An exciton in a polarizable monolayer

The Rytova–Keldysh attraction with screening length r₀ = 10 is v = ∫₀^∞ e^(−t) dt/√(r² + 100t²). In excitonic units the relative motion in the continuum plane has H = −½∇² + V, with V = −v. Enclose E, the third level with angular momentum m = 1.

Bounds are rounded outwards (lower ones down, upper ones up), and coefficients so as to lower each tangent and raise the parabola. Gaps and percentages come from the printed numbers.

On radial functions, with measure r dr, H = −½(d²/dr² + (1/r)d/dr) + 0.5/r² + V. Near 0, v ≈ 0.1 ln(11.23/r) + 0.01r, and far out v ≈ 1/r − 100/r³. Since V ≥ −1/r, the Coulomb level with two nodes, n = 7/2, gives E ≥ −1²/(2·3.5²) = −2/49. V is convex in 1/r, so it lies above its tangent at r = 17, −0.00963 − 0.6926/r. Hence E ≥ −0.00963 − 0.6926²/(2·3.5²) ≥ −0.02921. V is concave in r², so it lies below the parabola −0.03492 + 0.000006908r² that touches at r = 40. Its frequency is ω = √0.000013816, so E ≤ −0.03492 + 6ω ≤ −0.01261.

Some values, each from the unrounded v:
r | r·v | V | tangent | parabola
0.9 | 0.235 | −0.261 | −0.779 | −0.0349
3 | 0.470 | −0.157 | −0.240 | −0.0349
7 | 0.673 | −0.0962 | −0.109 | −0.0346
10 | 0.755 | −0.0755 | −0.0789 | −0.0342
20 | 0.881 | −0.0441 | −0.0443 | −0.0322
30 | 0.930 | −0.0310 | −0.0327 | −0.0287
40 | 0.955 | −0.0239 | −0.0269 | −0.0239
70 | 0.982 | −0.0140 | −0.0195 | −0.00107
100 | 0.991 | −0.00991 | −0.0166 | 0.0342

Temple's E ≥ ⟨H⟩ − variance/(ρ − ⟨H⟩) needs a floor ρ under all but three levels of m = 1. The tangent at r = 26, with n = 9/2, gives −0.00442 − 0.8005²/(2·4.5²) ≥ −0.02025. Counting nodes in a staircase below V gives ρ = −0.01615.

Lehmann's and Ritz's bounds from r (1 + αr)exp(−αr), with a geometric sequence of α chosen afresh in each row. The moments (uncertified) are Ritz's, and the variance is that of the mixture with the highest Temple bound. Gaps are relative to the binding at the best upper bound.
functions | first α | ratio | ⟨r⟩ | ⟨v⟩ | variance | lower | upper | gap/binding | seconds, given the α
3 | 0.15 | 1.3 | 32.4 | 0.0360 | 1.9e-6 | −0.02332 | −0.02304 | 0.012 | 0.01
4 | 0.08 | 1.5 | 32.9 | 0.0350 | 4.8e-6 | −0.02327 | −0.02291 | 0.016 | 0.01
5 | 0.09 | 1.3 | 30.1 | 0.0391 | 4.8e-6 | −0.02326 | −0.02314 | 0.0052 | 0.01
7 | 0.1 | 1.3 | 29.9 | 0.0387 | 2.1e-7 | −0.023201 | −0.023187 | 6.0e-4 | 0.02
10 | 0.1 | 1.3 | 29.9 | 0.0387 | 3.0e-8 | −0.0231909 | −0.0231891 | 7.8e-5 | 0.02
14 | 0.1 | 1.3 | 29.9 | 0.0387 | 2.3e-9 | −0.02318941 | −0.02318923 | 7.8e-6 | 0.03
19 | 0.1 | 1.2 | 29.9 | 0.0387 | 4.9e-11 | −0.0231892562 | −0.0231892492 | 3.0e-7 | 0.04

So −0.0231892562 ≤ E ≤ −0.0231892492. Half of the variance comes from r < 22 with three functions, and from r < 0.11 with 19. Relative to the binding energy, the earlier lower bounds fall short of the best upper one by 76% (Coulomb) and 26% (tangent). With reduced mass 0.2 and mean permittivity 1.5, the units are 0.397 nm and 2420 meV, and the binding is about 56.1 meV.

Varying r₀:
r₀ | tangent | parabola | lower | upper
3.5 | −0.03697 | −0.01365 | −0.030709 | −0.030707
7 | −0.03231 | −0.01312 | −0.025891 | −0.025890
10 | −0.02921 | −0.01261 | −0.023190 | −0.023189
14 | −0.02603 | −0.01194 | −0.020600 | −0.020598
28 | −0.01941 | −0.01007 | −0.015444 | −0.015442